Order of two Bloch levels at Γ in an orthorhombic lattice with space group Pnc2

A particle in the infinite continuum has H = −∇² + V, with

V = 0.3 C₁ − 0.3 C₂ + 0.5 C₃ + 0.4 C₄
C₁ = sin x sin y
C₂ = cos y cos z
C₃ = cos x cos y cos z
C₄ = cos x cos y sin z

The coordinates are the phases bᵢ·r of the cell's reciprocal basis, so ∇² = ∂x² + 1.5∂y² + 2∂z², with energies in units of ħ²b₁²/2m. Reciprocal vectors G = (h, j, l) have integer entries, and |G|² = h² + 1.5j² + 2l².

At Bloch vector k = (0, 0, 0), sector A is even under (x, y, z) → (x, −y + π, z + π), and odd under (−x, y + π, z + π). Sector B is even under (−x, y + π, z + π) and (−x, −y, z). Bound their lowest levels, E_A and E_B, and Δ = E_B − E_A.

Bounds and percentage ranges are rounded outwards (lower limits down, upper ones up). Percentages, and bounds on Δ for this V, come from the printed numbers.

Term by term V ≥ −(0.3×1 + 0.3×1 + 0.5×1 + 0.4×1) = −1.5, and subdividing the cell proves V ≥ v = −0.895.

Sector A has symmetrized waves of kinetic energy 1, 1.5, 2.5, …, of which ten are needed.

function | kinetic energy t | mean square
f₁ = sin x | 1 | 1/2
f₂ = sin y | 1.5 | 1/2
f₃ = sin x cos y cos z | 4.5 | 1/8
f₄ = cos 2x sin y | 5.5 | 1/4
f₅ = sin x cos 2y | 7 | 1/4
f₆ = sin 2x cos y sin z | 7.5 | 1/8
f₇ = sin 2x cos y cos z | 7.5 | 1/8
f₈ = sin 2y cos z | 8 | 1/4
f₉ = cos x sin 2y sin z | 9 | 1/8
f₁₀ = cos x sin 2y cos z | 9 | 1/8

C₁f₁ = (1/2) f₂ − (1/2) f₄
C₂f₁ = f₃
C₃f₁ = (1/2) f₇
C₄f₁ = (1/2) f₆
Vf₁ = 0.15 f₂ − 0.3 f₃ − 0.15 f₄ + 0.2 f₆ + 0.25 f₇
C₁f₂ = (1/2) f₁ − (1/2) f₅
C₂f₂ = (1/2) f₈
C₃f₂ = (1/2) f₁₀
C₄f₂ = (1/2) f₉
Vf₂ = 0.15 f₁ − 0.15 f₅ − 0.15 f₈ + 0.2 f₉ + 0.25 f₁₀

So f₁ has energy θ = 1, and squared couplings (after normalization) w₂ = 0.15² = 0.0225, w₃ = 0.3²/4 = 0.0225, w₄ = 0.15²/2 = 0.01125, w₆ = 0.2²/4 = 0.01 and w₇ = 0.25²/4 = 0.015625. Orthogonal to f₁ and f₂, H ≥ t + v ≥ 2.5 − 0.895 = 1.605. So E = 0.942 is a lower bound if the Schur complement of H − E on f₁ and f₂ is nonnegative. Each other function lowers that by at most the product of its couplings over t + v − E, which leaves 1/2 × [[a, b], [b, c]], with
a = 0.058 − 0.0225/2.663 − 0.01125/3.663 − 0.025625/5.663 ≥ 0.0419
c = 0.558 − 0.01125/5.163 − 0.01125/6.163 − 0.025625/7.163 ≥ 0.5504
b = 0.15
As a > 0 and ac ≥ b², E_A ≥ 0.942. From above, f₁ + u f₂ has energy (1 + 0.3 u + 1.5 u²)/(1 + u²), and u = −0.28 gives E_A ≤ 0.959.

Sector B starts at t = 0, 1, 2.5, …, of which eleven are needed.

function | t | mean square
g₁ = 1 | 0 | 1
g₂ = sin x sin y | 2.5 | 1/4
g₃ = cos y cos z | 3.5 | 1/4
g₄ = cos 2x | 4 | 1/2
g₅ = cos x cos y cos z | 4.5 | 1/8
g₆ = cos x cos y sin z | 4.5 | 1/8
g₇ = cos 2y | 6 | 1/2
g₈ = sin x sin 2y cos z | 9 | 1/8
g₉ = cos 2x cos 2y | 10 | 1/4
g₁₀ = sin 2x sin 2y cos z | 12 | 1/8
g₁₁ = sin 2x sin 2y sin z | 12 | 1/8

C₁g₁ = g₂
C₂g₁ = g₃
C₃g₁ = g₅
C₄g₁ = g₆
Vg₁ = 0.3 g₂ − 0.3 g₃ + 0.5 g₅ + 0.4 g₆
C₁g₂ = (1/4) g₁ − (1/4) g₄ − (1/4) g₇ + (1/4) g₉
C₂g₂ = (1/2) g₈
C₃g₂ = (1/4) g₁₀
C₄g₂ = (1/4) g₁₁
Vg₂ = 0.075 g₁ − 0.075 g₄ − 0.075 g₇ − 0.15 g₈ + 0.075 g₉ + 0.125 g₁₀ + 0.1 g₁₁

Here θ = 0, and w₂ = 0.3²/4 = 0.0225, w₃ = 0.3²/4 = 0.0225, w₅ = 0.5²/8 = 0.03125 and w₆ = 0.4²/8 = 0.02. Keeping g₁ and g₂, with E = −0.0316 below 1 − 0.895:
a = 0.0316 − 0.0225/2.6366 − 0.05125/3.6366 ≥ 0.00897
c = 0.6329 − 0.0028125/3.1366 − 0.0028125/5.1366 − 0.0028125/8.1366 − (9/6400)/9.1366 − (41/12800)/11.1366 ≥ 0.63066
b = 0.075
As a > 0 and ac ≥ b², E_B ≥ −0.0316. From above, g₁ + u g₂ has energy (0.15 u + 0.625 u²)/(1 + 0.25 u²), and u = −0.12 gives E_B ≤ −0.0089.

So far −0.9906 ≤ Δ ≤ −0.9509, which already puts B lower. Now let P project on a sector's n functions of least kinetic energy, listed above or not. Ritz's upper bound ignores the rest. Schur's lower bound keeps the couplings to them, but lowers V to −0.895 among them. Aronszajn's lowers W = V + 0.895 ≥ 0 to WP(PWP)⁻¹PW, and also bounds the second level, which Temple's inequality needs.

sector | n | Ritz (upper) | Schur | Aronszajn | Temple | (upper − best lower)/splitting | time
A | 1 | 1.00 | 0.55 | 0.57 | −1.22 | 44% | 5 ms
A | 3 | 0.959 | 0.942 | 0.943 | 0.856 | 1.6% | 4 ms
A | 7 | 0.9503 | 0.9455 | 0.9455 | 0.9035 | 0.49% | 5 ms
A | 17 | 0.946160 | 0.946141 | 0.946141 | 0.945809 | 0.0020% | 6 ms
B | 1 | 0.000 | −0.037 | −0.035 | −0.917 | 3.6% | 4 ms
B | 3 | −0.008 | −0.032 | −0.031 | −0.086 | 2.4% | 5 ms
B | 8 | −0.02678 | −0.02689 | −0.02689 | −0.02769 | 0.011% | 3 ms
B | 20 | −0.026847 | −0.026883 | −0.026882 | −0.027241 | 0.0036% | 5 ms
B | 47 | −0.0268786 | −0.0268797 | −0.0268797 | −0.0268961 | 0.00011% | 8 ms

Hence −0.9730397 ≤ Δ ≤ −0.9730196, and B is lower. Among all the levels at this k (uncertified), E_A is band 2 and E_B is band 1.

First-order perturbation theory gives Δ = −1. Second order gives 1 − 0.0225/0.5 − 0.0225/3.5 − 0.01125/4.5 − 0.025625/6.5 ≈ 0.9421291 for A, which is provably too low, by about 0.41% of |Δ|. For B it gives 0 − 0.0225/2.5 − 0.0225/3.5 − 0.05125/4.5 ≈ −0.0268175, which is provably too high, by 0.0062% to 0.0064% of |Δ|.

With λV in place of V, the two unrounded second-order sums predict Δ ≈ −1 + 0.03105 λ².

λ | predicted | certified Δ
−1 | −0.969 | [−0.974, −0.973]
0.25 | −0.998 | [−0.999, −0.998]
0.5 | −0.992 | [−0.993, −0.992]
1 | −0.969 | [−0.974, −0.973]
2 | −0.876 | [−0.923, −0.922]
4 | −0.503 | [−0.879, −0.878]